Lattice gas on the edge-centred cubic lattice, with a hard core, V₂, V₃, V₃′, ε_A and ε_B

The infinite edge-centred cubic lattice consists of the integer points (x, y, z) with no odd coordinate (type A) or one (type B), with metric R² = x² + y² + z². Each site has an occupation n = 0 or 1, and H = Σ V nᵢnⱼ, counting each pair once, with couplings labelled by symmetry class. No two particles may form a pair of class 1. A particle also costs ε_A on type A and ε_B on type B.

class | R² | example | pairs per site
1 | 1 | (0,0,0) to (1,0,0), A–B | 3/2
2 | 2 | (1,0,0) to (0,1,0), B–B | 3
3 | 4 | (0,1,0) to (2,1,0), B–B, no site at its midpoint | 3/2
3′ | 4 | (0,0,0) to (2,0,0), A–A | 3/4

Bound the least energy per site E₀ at each density θ from 0 to close packing, for (V₂, V₃, V₃′, ε_A, ε_B) = (12, 7, 8, 7, 0), (10, 3, −3, 9, 0) and (20, 2, 9, 0, 1).

With spatial averages θ = ⟨n⟩ and P = ⟨nᵢnⱼ⟩, the energy per site is E = 3V₂P₂ + (3/2)V₃P₃ + (3/4)V₃′P₃′ + (1/4)ε_A θ_A + (3/4)ε_B θ_B. An inequality that holds in every state of a small cluster can be averaged over all the cluster's symmetry images. That makes it a linear constraint on these moments in any configuration, periodic or not. Below, a, b, c, … are the values on a cluster's sites, in order, and brackets give the classes of their pairs. Coexisting domains of two structures attain the chord between their points (θ, E). Kanamori's method proves a chord to be E₀ by writing E minus the chord as a sum of nonnegative terms. Overall θ = (θ_A + 3θ_B)/4.

For (12, 7, 8, 7, 0), E = (7/4)θ_A + 36P₂ + (21/2)P₃ + 6P₃′. A search of periodic cells suggests these structures, with moments (θ_A, θ_B, P₂, P₃, P₃′):
I: the empty lattice; (0, 0, 0, 0, 0); θ = 0, E = 0
II: particles only at (2,1,0), (2,3,0), (0,0,1), (1,2,2), (3,2,2), (0,0,3), with periods (4,0,0), (0,4,0), (0,0,4) (32-site cell, space group Pm-3n); (0, 1/4, 0, 0, 0); θ = 3/16, E = 0
III: particles only at (0,0,0), (1,2,0), (3,2,0), (2,0,1), (0,1,2), (2,2,2), (0,3,2), (2,0,3), with periods (4,0,0), (0,4,0), (0,0,4) (32-site cell, space group Pm-3n); (1/4, 1/4, 0, 0, 0); θ = 1/4, E = 7/16
IV: particles only at (0,0,0), (2,1,0), (1,2,0), (2,0,1), (0,2,1), (1,0,2), (0,1,2), with periods (2,2,2), (2,−2,2), (−2,2,2) (16-site cell, space group Im-3m); (1/4, 1/2, 1/4, 0, 0); θ = 7/16, E = 151/16
V: vacancies only at (0,0,0), (2,0,0), (0,2,0), (1,2,0), (2,2,0), (3,2,0), (0,0,1), (0,0,2), (2,0,2), (2,1,2), (0,2,2), (2,2,2), (2,3,2), (0,0,3), with periods (4,0,0), (0,4,0), (0,0,4) (32-site cell, space group Pm-3n); (0, 3/4, 1/2, 1/2, 0); θ = 9/16, E = 93/4
VI: vacancies on type A and particles on type B; (0, 1, 1, 1, 0); θ = 3/4, E = 93/2

Chord I–II is exact, as E = (7/4)θ_A + 36P₂ + (21/2)P₃ + 6P₃′ ≥ 0.
On the square a (1,0,0), b (0,1,0), c (2,1,0), d (1,2,0) [types BBBB; ab, ac, bd, cd in class 2; ad, bc in 3], the integer N = a+b+c+d has ⟨N⟩ = 4θ_B and ⟨N²⟩ = 4θ_B + 8P₂ + 4P₃, so (N−1)(N−2) ≥ 0 gives L₁ = 1 − 4θ_B + 4P₂ + 2P₃ ≥ 0.
Chord II–III is exact, as E − (7θ − 21/16) = (21/16)L₁ + (123/4)P₂ + (63/8)P₃ + 6P₃′ ≥ 0.
On the tetrahedron a (0,0,0), b (1,0,0), c (0,1,0), d (0,0,1) [types ABBB; ab, ac, ad excluded; bc, bd, cd in 2], N = a+b+c+d has ⟨N⟩ = θ_A + 3θ_B and ⟨N²⟩ = θ_A + 3θ_B + 6P₂, so (N−1)(N−2) ≥ 0 gives L₂ = 1 − θ_A − 3θ_B + 3P₂ ≥ 0.
Chord III–IV is exact, as E − (48θ − 185/16) = (21/16)L₁ + (41/4)L₂ + (63/8)P₃ + 6P₃′ ≥ 0.
On (0,1,0), (2,1,0) [types BB; in class 3], L₃ = ⟨(1−a)(1−b)⟩ = 1 − 2θ_B + P₃ ≥ 0.
On (0,0,0), (1,0,0), (0,1,0) [types ABB; ab, ac excluded; bc in 2], (a+b+c−1)(a+b+c−2) ≥ 0 gives L₄ = 1 − θ_A − 2θ_B + P₂ ≥ 0.
On the sites of L₁, N = a+b+c+d has ⟨N⟩ = 4θ_B and ⟨N²⟩ = 4θ_B + 8P₂ + 4P₃, so (N−2)(N−3) ≥ 0 gives L₅ = 3 − 8θ_B + 4P₂ + 2P₃ ≥ 0.
Chord IV–V is exact, as E − ((221/2)θ − 1245/32) = (87/16)L₃ + (207/8)L₄ + (81/32)L₅ + 6P₃′ ≥ 0.
Chord V–VI is exact, as E − (124θ − 93/2) = (21/2)L₃ + 36L₄ + (27/4)θ_A + 6P₃′ ≥ 0.
Also 3/4 − θ = (1/4)L₄ + (1/4)(1 − θ_B) + (1/4)(1 − P₂), so VI is close-packed.

So at chemical potential μ the ground state has θ = 3/16 for 0 < μ < 7, θ = 1/4 for 7 < μ < 48, θ = 7/16 for 48 < μ < 221/2 and θ = 9/16 for 221/2 < μ < 124. A linear program at fixed θ also bounds E₀, starting from the range that the one-site moments leave each term alone (Fréchet's inequalities). The table gives its bound at the θ of II, III, IV, V and VI as larger clusters are admitted, and the worst gap there, relative to |E| = 93/2 of VI.

θ | 3/16 | 1/4 | 7/16 | 9/16 | 3/4 | gap
each term alone (Fréchet) | 0 | 0 | 7/16 | 69/16 | 93/4 | 50%
plus L on ≤ 3 sites | 0 | 0 | 31/4 | 93/4 | 93/2 | 3.6%
plus L on ≤ 4 sites | 0 | 7/16 | 151/16 | 93/4 | 93/2 | 0

For (10, 3, −3, 9, 0), E = (9/4)θ_A + 30P₂ + (9/2)P₃ − (9/4)P₃′. The candidates are:
I: θ = 0, E = 0
VII: particles on type A and vacancies on type B; (1, 0, 0, 0, 1); θ = 1/4, E = 0
IV: θ = 7/16, E = 129/16
VIII: particles only at (0,1,0), (0,0,1), (1,0,2), (0,0,3), with periods (2,0,0), (0,2,0), (0,0,4) (8-site cell, space group P4₂/mmc); (0, 2/3, 1/3, 1/2, 0); θ = 1/2, E = 49/4
V: θ = 9/16, E = 69/4
VI: θ = 3/4, E = 69/2

On (0,0,0), (2,0,0) [types AA; in class 3′], L₆ = ⟨b(1−a)⟩ = θ_A − P₃′ ≥ 0.
Chord I–VII is exact, as E = (9/4)L₆ + 30P₂ + (9/2)P₃ ≥ 0.
On a (0,0,0), b (1,0,0), c (2,0,0), d (0,1,0), e (2,1,0) [types ABABB; ab, ad, bc, ce excluded; bd, be in 2; de in 3; ac in 3′], L₇ = ⟨bde + (1−b)(1−c)(1−d)(1−e) + c(1−a)(1−d)⟩ = 1 − 3θ_B + 2P₂ + P₃ − P₃′ ≥ 0.
Chord VII–IV is exact, as E − (43θ − 43/4) = (17/2)L₂ + (9/4)L₇ + (9/4)P₃ ≥ 0.
On (0,0,0), (2,0,0), (0,1,0) [types AAB; ac excluded; ab in 3′; bc in a further class 4, with R² = 5], (a−b+c)(a−b+c−1) ≥ 0 gives θ_A − P₃′ − P₄ ≥ 0. On a (0,0,0), b (1,0,0), c (0,1,0), d (2,1,0), e (1,2,0) [types ABBBB; ab, ac excluded; bc, bd, ce, de in 2; be, cd in 3; ad, ae in 4], N = a+b+c+d+e has ⟨N⟩ = θ_A + 4θ_B and ⟨N²⟩ = θ_A + 4θ_B + 8P₂ + 4P₃ + 4P₄, so (N−2)(N−3) ≥ 0 gives 3 − 2θ_A − 8θ_B + 4P₂ + 2P₃ + 2P₄ ≥ 0. Adding these two with weights 2 and 1 cancels P₄ and leaves L₈ = 3 − 8θ_B + 4P₂ + 2P₃ − 2P₃′ ≥ 0.
Chord IV–VIII is exact, as E − (67θ − 85/4) = (13/4)L₂ + (45/4)L₄ + (9/8)L₅ + (9/8)L₈ ≥ 0.
Chord VIII–V is exact, as E − (80θ − 111/4) = 21L₄ + (9/4)L₅ + (9/4)L₆ + θ_A ≥ 0.
Chord V–VI is exact, as E − (92θ − 69/2) = (9/2)L₃ + 30L₄ + (9/4)L₆ + 7θ_A ≥ 0.
So θ = 1/4 for 0 < μ < 43, θ = 7/16 for 43 < μ < 67, θ = 1/2 for 67 < μ < 80 and θ = 9/16 for 80 < μ < 92. At θ = 3/4 the linear program's bound, with Fréchet's inequalities always kept, drops from 69/2 to 751/32 without L₄. No other single L matters there.

For (20, 2, 9, 0, 1), E = (3/4)θ_B + 60P₂ + 3P₃ + (27/4)P₃′. The candidates are:
I: θ = 0, E = 0
IX: particles only where x + y + z ≡ 0 mod 4 (8-site cell, space group Fm-3m); (1/2, 0, 0, 0, 0); θ = 1/8, E = 0
III: θ = 1/4, E = 3/16
IV: θ = 7/16, E = 123/8
VIII: θ = 1/2, E = 22
V: θ = 9/16, E = 513/16
VI: θ = 3/4, E = 255/4

Chord I–IX is exact, as E = (3/4)θ_B + 60P₂ + 3P₃ + (27/4)P₃′ ≥ 0.
On a (0,0,0), b (1,0,0), c (2,0,0), d (0,1,0), e (2,1,0), f (1,2,0) [types ABABBB; ab, ad, bc, ce excluded; bd, be in 2; bf, de in 3; ac in 3′; ae, af, cd, cf in 4], L₉ = ⟨bde + ac(1−f) + f(1−a)(1−b)(1−c) + (1−a)(1−b)(1−c)(1−d)(1−e)⟩ = 1 − 2θ_A − 2θ_B + 2P₂ + 2P₃′ ≥ 0.
Chord IX–III is exact, as E − ((3/2)θ − 3/16) = (3/16)L₉ + (477/8)P₂ + 3P₃ + (51/8)P₃′ ≥ 0.
Chord III–IV is exact, as E − (81θ − 321/16) = (159/8)L₂ + (3/16)L₉ + 3P₃ + (51/8)P₃′ ≥ 0.
Chord IV–VIII is exact, as E − (106θ − 31) = (55/4)L₂ + (51/4)L₄ + (3/2)L₅ + (27/4)P₃′ ≥ 0.
Chord VIII–V is exact, as E − (161θ − 117/2) = 54L₄ + (3/2)L₅ + (55/4)θ_A + (27/4)P₃′ ≥ 0.
Chord V–VI is exact, as E − (169θ − 63) = 3L₃ + 60L₄ + (71/4)θ_A + (27/4)P₃′ ≥ 0.
So θ = 1/8 for 0 < μ < 3/2, θ = 1/4 for 3/2 < μ < 81, θ = 7/16 for 81 < μ < 106, θ = 1/2 for 106 < μ < 161 and θ = 9/16 for 161 < μ < 169. At θ = 3/4 the linear program's bound drops from 255/4 to 175/4 without L₄. No other single L matters there.

The searches whose results were kept took 0.2 s, with candidate clusters and inequalities already listed.